Six particles with a power-law potential: the lowest level of each permutation symmetry

Six particles of equal mass move in the three-dimensional continuum at zero total momentum, with H = Σpᵢ²/2m + Σv(rᵢⱼ) over 15 pairs and v(r) = r³. Units are ħ = m = 1. Functions of their positions are sorted by Young diagrams, from the symmetric [6] to the antisymmetric [1,1,1,1,1,1]. Bound the bottom E of the spectrum for each diagram. Which orderings follow?

Bounds and ranges are rounded outwards (lower ends down, upper ends up). Gaps come from the printed numbers.

Pairs. At zero total momentum H is the sum over pairs of ap² + v with a = 2/6 (Hall–Post), so an even pair is above that operator's lowest even level, and an odd pair above its lowest odd one. These are at least 1.784 and 3.202. On average, even pairs outnumber odd ones by the diagram's content, Σ(column − row).
Stars. H is also half the sum, over each choice of a central particle, of the others moving independently around it in ap² + v with a = 1/5 (Lévy-Leblond). They must fill its levels as if each column of the diagram were one kind of fermion. Let Fₙ be the sum of the lowest n states; labels such as 1p count the levels within a partial wave. A column of length n then contributes [(6 − n)Fₙ + nFₙ₋₁]/2. The lowest states are at or above 1.313 (1s), 2.357 (1p ×3) and 3.483 (1d ×5).
diagram | content | even, odd pairs | pairs: E ≥
[6] | 15 | 15, 0 | 26.76
[5,1] | 9 | 12, 3 | 31.01
[4,2] | 5 | 10, 5 | 33.85
[4,1,1] | 3 | 9, 6 | 35.26
[3,3] | 3 | 9, 6 | 35.26
[3,2,1] | 0 | 7.5, 7.5 | 37.39
[3,1,1,1] | −3 | 6, 9 | 39.52
[2,2,2] | −3 | 6, 9 | 39.52
[2,2,1,1] | −5 | 5, 10 | 40.94
[2,1,1,1,1] | −9 | 3, 12 | 43.77
[1,1,1,1,1,1] | −15 | 0, 15 | 48.03
Stars beat pairs for none of these; for [1,1,1,1,1,1] they give 3 F₅ ≥ 35.60.

Upper bounds come from one determinant for each column, a product that has exactly that symmetry because the columns fill nested sets of oscillator orbitals, the lowest being exp(−r²/2s), filled in the order x, y, z, xx, xy, xz, yy, …. With Q quanta, their internal kinetic energy is (Q + 7.5)/2s, and their potential energy is a sum of Talmi integrals Iₖ, the means of v in the densities r²ᵏ exp(−r²/2s). As v is convex in r², any tangent α + λr² lies below it, and that solvable problem bounds E from the same side (envelope theory). The gap to the best lower bound is relative to the trial state's kinetic energy.
diagram | Q | ⟨V⟩ | s | E ≤ | envelope: E ≥ | gap
[6] | 0 | 15I₀ | 0.233 | 26.87 | 24.74 | 0.68%
[5,1] | 1 | 12I₀ + 3I₁ | 0.227 | 31.15 | 28.75 | 0.75%
[4,2] | 2 | (39/4)I₀ + (9/2)I₁ + (3/4)I₂ | 0.223 | 35.52 | 32.85 | 7.8%
[4,1,1] | 2 | 9I₀ + 6I₁ | 0.224 | 35.42 | 32.85 | 0.75%
[3,3] | 3 | (33/4)I₀ + (9/2)I₁ + (9/4)I₂ | 0.219 | 39.97 | 37.04 | 12%
[3,2,1] | 3 | 7I₀ + 7I₁ + I₂ | 0.22 | 39.81 | 37.04 | 10%
[3,1,1,1] | 3 | 6I₀ + 9I₁ | 0.221 | 39.68 | 37.04 | 0.67%
[2,2,2] | 4 | 5I₀ + 8I₁ + 2I₂ | 0.217 | 44.18 | 41.32 | 11%
[2,2,1,1] | 4 | (17/4)I₀ + (19/2)I₁ + (5/4)I₂ | 0.217 | 44.09 | 41.32 | 10%
[2,1,1,1,1] | 5 | (23/8)I₀ + (95/8)I₁ − (19/8)I₂ + (21/8)I₃ | 0.213 | 48.82 | 45.66 | 11%
[1,1,1,1,1,1] | 7 | (29/2)I₁ − 5I₂ + (11/2)I₃ | 0.209 | 57.96 | 54.57 | 9.8%

What follows. The bounds order 50 of the 55 pairs of diagrams, through chains of these steps: [6] is below [5,1]; [5,1] is below [4,2] and [4,1,1]; [4,2] and [4,1,1] are below [3,3], [3,2,1] and [3,1,1,1]; [3,3], [3,2,1] and [3,1,1,1] are below [2,2,2] and [2,2,1,1]; [2,2,2] and [2,2,1,1] are below [2,1,1,1,1]; [2,1,1,1,1] is below [1,1,1,1,1,1]. Among them are [4,1,1] < [3,3] and [3,1,1,1] < [2,2,2], where neither diagram comes from the other by moving boxes downwards. The step from [6] to [5,1] costs between 4.14 and 4.39.